Smearing bounds for a quantum plasma of three species

Point charges Z fill space on a rigid background of charge density −3/(4πr_s³), with Coulomb forces, in Hartree units. We bound the ground-state energy per particle, ε, at r_s = 0.08, 0.15, 1.5 and 15.

Species | Fixed share | Z | Mass | Statistics
A | 0.8 | 1 | 1 | Bose
B | 0.1 | 2 | 2 | Fermi, two flavours
C | 0.1 | 4 | 5 | Bose

Bounds are rounded outwards (lower ones down, upper ones up) unless marked ≈, and each species' trial energy is rounded up. Gaps come from the printed numbers.

Following Lieb and Narnhofer, smear each charge over a radius R, with a share Q(y) of it within yR. By Newton's theorem that lowers the repulsion, and with the self-energies Z²α/R added the electrostatic energy is positive. Here α = (1 + ∫₀¹Q²/y² dy)/2. The background costs ZβR²/(2r_s³) more, with β = ∫₀¹y² dQ. The best R = r_s∛(Zα/β) bounds the potential energy by −cZ^(5/3)/r_s, where c = (3/2)∛(α²β).

(a) The density ∝ (1 + y²)(1 − y³) has Q = (40/29)y³ + (24/29)y⁵ − (20/29)y⁶ − (15/29)y⁸, so Q²/y² = (1600/841)y⁴ + (1920/841)y⁶ − (1600/841)y⁷ + (576/841)y⁸ − (2160/841)y⁹ + (400/841)y¹⁰ − (720/841)y¹¹ + (600/841)y¹² + (225/841)y¹⁴. Then 2α = 1 + 320/841 + 1920/5887 − 200/841 + 64/841 − 216/841 + 400/9251 − 60/841 + 600/10933 + 15/841 = 1121924/841841, and β = 24/29 + 120/203 − 15/29 − 12/29 = 99/203. So ∛(α/β) = 1.110 and c ≤ 0.9008.

(b) The density ∝ (1 + 4y) has Q = (1/4)y³ + (3/4)y⁴, so Q²/y² = (1/16)y⁴ + (3/8)y⁵ + (9/16)y⁶. Then 2α = 1 + 1/80 + 1/16 + 9/112 = 647/560, and β = 3/20 + 1/2 = 13/20. So ∛(α/β) = 0.9614 and c ≤ 0.9013.

(c) The density ∝ y²(1 + 2y²) has Q = (7/17)y⁵ + (10/17)y⁷, so Q²/y² = (49/289)y⁸ + (140/289)y¹⁰ + (100/289)y¹². Then 2α = 1 + 49/2601 + 140/3179 + 100/3757 = 405230/371943, and β = 5/17 + 70/153 = 115/153. So ∛(α/β) = 0.8982 and c ≤ 0.9097.

The uniform ball has α = β = 3/5 and c = 9/10, the best of these. Here ⟨Z^(5/3)⟩ = 0.8 + 0.1 × 3.17480 + 0.1 × 10.0794 = 2.12542, which one radius for all would raise to ∛(⟨Z²⟩²⟨Z⟩) = ∛(2.8² × 1.4) = 2.22236. Ideal Fermi seas bound the kinetic energy by (0.1 × 0.0951103)/r_s² ≈ 0.00951103/r_s². From above, fermions take the best of a Fermi sea, a polarized one and a polarized determinant of Gaussians on a bcc lattice while bosons take a Bogoliubov state or a bcc crystal of Gaussians. The species are either mixed but independent, or apart in neutral domains, and the table has each one's energy per particle.

r_s | 0.08 | 0.15 | 1.5 | 15
ε ≥, uniform balls of one radius | −23.52 | −12.92 | −1.330 | −0.1333
ε ≥, (a) | −22.45 | −12.35 | −1.273 | −0.1276
ε ≥, (b) | −22.46 | −12.35 | −1.273 | −0.1277
ε ≥, (c) | −22.69 | −12.47 | −1.285 | −0.1289
ε ≥, uniform balls with R ∝ ∛Z | −22.43 | −12.33 | −1.272 | −0.1275
A mixed | −2.10 (Bogoliubov) | −1.26 (Bogoliubov) | −0.172 (Bogoliubov) | −0.0300 (crystal)
B mixed | 5.36 (sea) | −0.84 (sea) | −0.682 (crystal) | −0.0893 (crystal)
C mixed | −42.75 (crystal) | −27.28 (crystal) | −3.573 (crystal) | −0.3839 (crystal)
ε ≤, mixed | −5.41 | −3.82 | −0.563 | −0.0713
A apart | −2.43 (Bogoliubov) | −1.46 (Bogoliubov) | −0.204 (Bogoliubov) | −0.0339 (crystal)
B apart | 36.20 (sea) | 5.78 (sea) | −1.084 (crystal) | −0.1637 (crystal)
C apart | −54.20 (crystal) | −37.06 (crystal) | −5.289 (crystal) | −0.5789 (crystal)
ε ≤, apart | −3.74 | −4.29 | −0.800 | −0.1013
best gap/(0.9⟨Z^(5/3)⟩/r_s) | 71% | 63% | 37% | 21%